The Hartree–Fock weight in AlP⁻, from energy moments

AlP⁻ has a bond of 2.14 Å, with z pointing from Al to P. Ĥ is the Coulomb Hamiltonian of 9 electrons (20 more are frozen) in 8 orbitals: 7σ² 8σ² 3π⁴ 9σ¹ of Hartree–Fock (ROHF) in aug-cc-pVDZ, and the 3 virtual combinations closest to the STO-3G space. Its rounded integrals define a finite-basis problem, not the continuum one. Energies are in mEh, with totals counted from E(ROHF) = −582.627 Eh. The spin-averaged Fock levels are 7σ −523 (82% on P), 8σ −205 (67% on Al), 3π −86 (79% on P), 9σ 21 (52% on P), 4π 399 (78% on Al) and 10σ 690 (61% on Al). Percentages are uncertified weights of orbitals on atoms and, below, of vectors in excitations i → a of the ROHF determinant (only the largest are listed).

ψ is the lowest of 616 ²A₁ states (in C₂v), with energy E₀. Bound w = |⟨Φ|ψ⟩|², for the ROHF determinant Φ, from its Lanczos coefficients a_k (diagonal) and b_k, which encode its energy moments, and a sharp floor under the second level. Bounds are rounded outwards. Widths are taken from the printed bounds; other table entries, intermediate steps and diagnostics use unrounded values.

As exceptions, (V/D)², the share of the variance and the share of the slack come from the printed numbers.

The second ²A₁ level (81% 8σ → 9σ), rounded down, is β = 54. A verified Cholesky factorization of Ĥ − β plus a rank-one term proves that only ψ lies below it (this step needs the whole matrix, and is not timed below). So w is Φ's whole weight below 54. These are the heaviest excitations in ψ, each with the norm V and mean energy D of its part of ĤΦ, and the first-order weight (V/D)² (all uncertified):
excitation | coupling V | energy D | (V/D)² | weight in ψ
8σ 3π → 9σ 4π | 80 | 498 | 0.026 | 0.022
3π² → 4π² | 110 | 800 | 0.019 | 0.017
8σ → 9σ | 0 | – | 0 | 0.0098
8σ² → 4π² | 73 | 763 | 0.0092 | 0.0070
3π → 4π | 0 | – | 0 | 0.0065

Their V² make up 49% of the variance, b₁² = 220.04². With a₁ = 0, Cantelli's inequality gives w ≥ 54²/(54² + 220.04²) ≈ 0.056. Next, a₂ = 1074.77, so the Ritz values are 537.385 ∓ √(537.385² + 220.04²) = −43.30 and 1118.07. As E₀ is below the first, averaging (Ĥ − 1118.07)² in Φ gives w ≤ (220.04² + 1118.07²)/1161.37² ≈ 0.963 (Gauss). For the other side, the pivots of the Lanczos matrix minus β start from d₁ = −54, with d₂ = 1074.77 − 54 + 220.04²/54 = 1917.4. Closing the chain with a* = β + b₂²/d₂ = 54 + 536.66²/1917.4 = 204.2 makes β an eigenvalue, with the levels −134.7, 54 and 1359.6 (Gauss–Radau) and the lowest eigenvector (1, −0.6120, 0.9692). No spectrum with these moments has less weight below β (Chebyshev–Markov–Stieltjes), so w ≥ 1/(1 + 0.6120² + 0.9692²) ≈ 0.432.

Repeating this for 10 steps (4 ms to find a_k and b_k), the lowest levels also enclose E₀ (Lehmann, Ritz). The last column uses the uncertified w = 0.91579:
k | a_k | b_k | d_k | a* | E₀ ≥ | E₀ ≤ | w ≥ | w ≤ | width/(1 − w)
1 | 0 | 220 | −54 | −843 | −896.7 | 0 | 0.056 | 1 | 11
2 | 1075 | 537 | 1917 | 204 | −134.7 | −43.3 | 0.432 | 0.963 | 6.3
3 | 1893 | 981 | 1689 | 624 | −73.7 | −49.6 | 0.719 | 0.949 | 2.7
4 | 2457 | 1288 | 1833 | 960 | −60.2 | −51.4 | 0.838 | 0.942 | 1.2
5 | 2589 | 1393 | 1629 | 1245 | −56.5 | −52.2 | 0.881 | 0.938 | 0.68
6 | 2530 | 1193 | 1285 | 1161 | −55.1 | −52.8 | 0.899 | 0.933 | 0.40
7 | 2249 | 1070 | 1088 | 1107 | −54.5 | −53.3 | 0.908 | 0.929 | 0.25
8 | 2187 | 1081 | 1081 | 1135 | −54.20 | −53.58 | 0.912 | 0.926 | 0.17
9 | 2140 | 1229 | 1005 | 1558 | −54.11 | −53.74 | 0.9144 | 0.9227 | 0.099
10 | 2674 | 1419 | 1117 | 1856 | −54.07 | −53.85 | 0.9152 | 0.9206 | 0.064

At k = 3, 86% of the slack is in the lower bound, whose spectrum puts 0.24 at 54. The true second level has 0.021, and the heaviest excited levels have 0.021 at 54 (81% 8σ → 9σ), 0.011 at 268 (32% 8σ 3π → 9σ 4π) and 0.0045 at 721 (33% 8σ² → 4π²), uncertified. Lowering β to 0 or −32 would leave w ≥ 0.403 or 0.067. Knowing E₀ = −54.04 would give Eckart's w ≥ 54/108.04 ≈ 0.499, and Gordon's w ≤ 1/(1 + (54.04/220.04)²) ≈ 0.944, and then [0.851, 0.934] at k = 2, [0.896, 0.928] at k = 3 and [0.908, 0.924] at k = 4.

Varying Al–P, with new orbitals each time:
Al–P | b₁ | a₂ | b₂ | β | w ≥ (Cantelli) | w at k = 2 | w later | heaviest excitation
1.90 Å | 229 | 1200 | 551 | 69 | 0.083 | [0.517, 0.968] | [0.9390, 0.9426] at k = 8 | 1.9% 3π² → 4π²
2.14 Å | 220 | 1075 | 537 | 54 | 0.056 | [0.432, 0.963] | [0.9156, 0.9188] at k = 11 | 2.2% 8σ 3π → 9σ 4π
2.50 Å | 197 | 932 | 494 | 59 | 0.082 | [0.466, 0.961] | [0.8977, 0.9017] at k = 11 | 2.0% 8σ 3π → 9σ 4π
2.90 Å | 184 | 823 | 454 | 68 | 0.120 | [0.519, 0.957] | [0.9008, 0.9043] at k = 11 | 1.7% 3π² → 4π²
3.40 Å | 178 | 729 | 401 | 59 | 0.099 | [0.498, 0.950] | [0.8942, 0.8982] at k = 11 | 2.6% 3π² → 4π²

So w falls at each step up to 2.50 Å.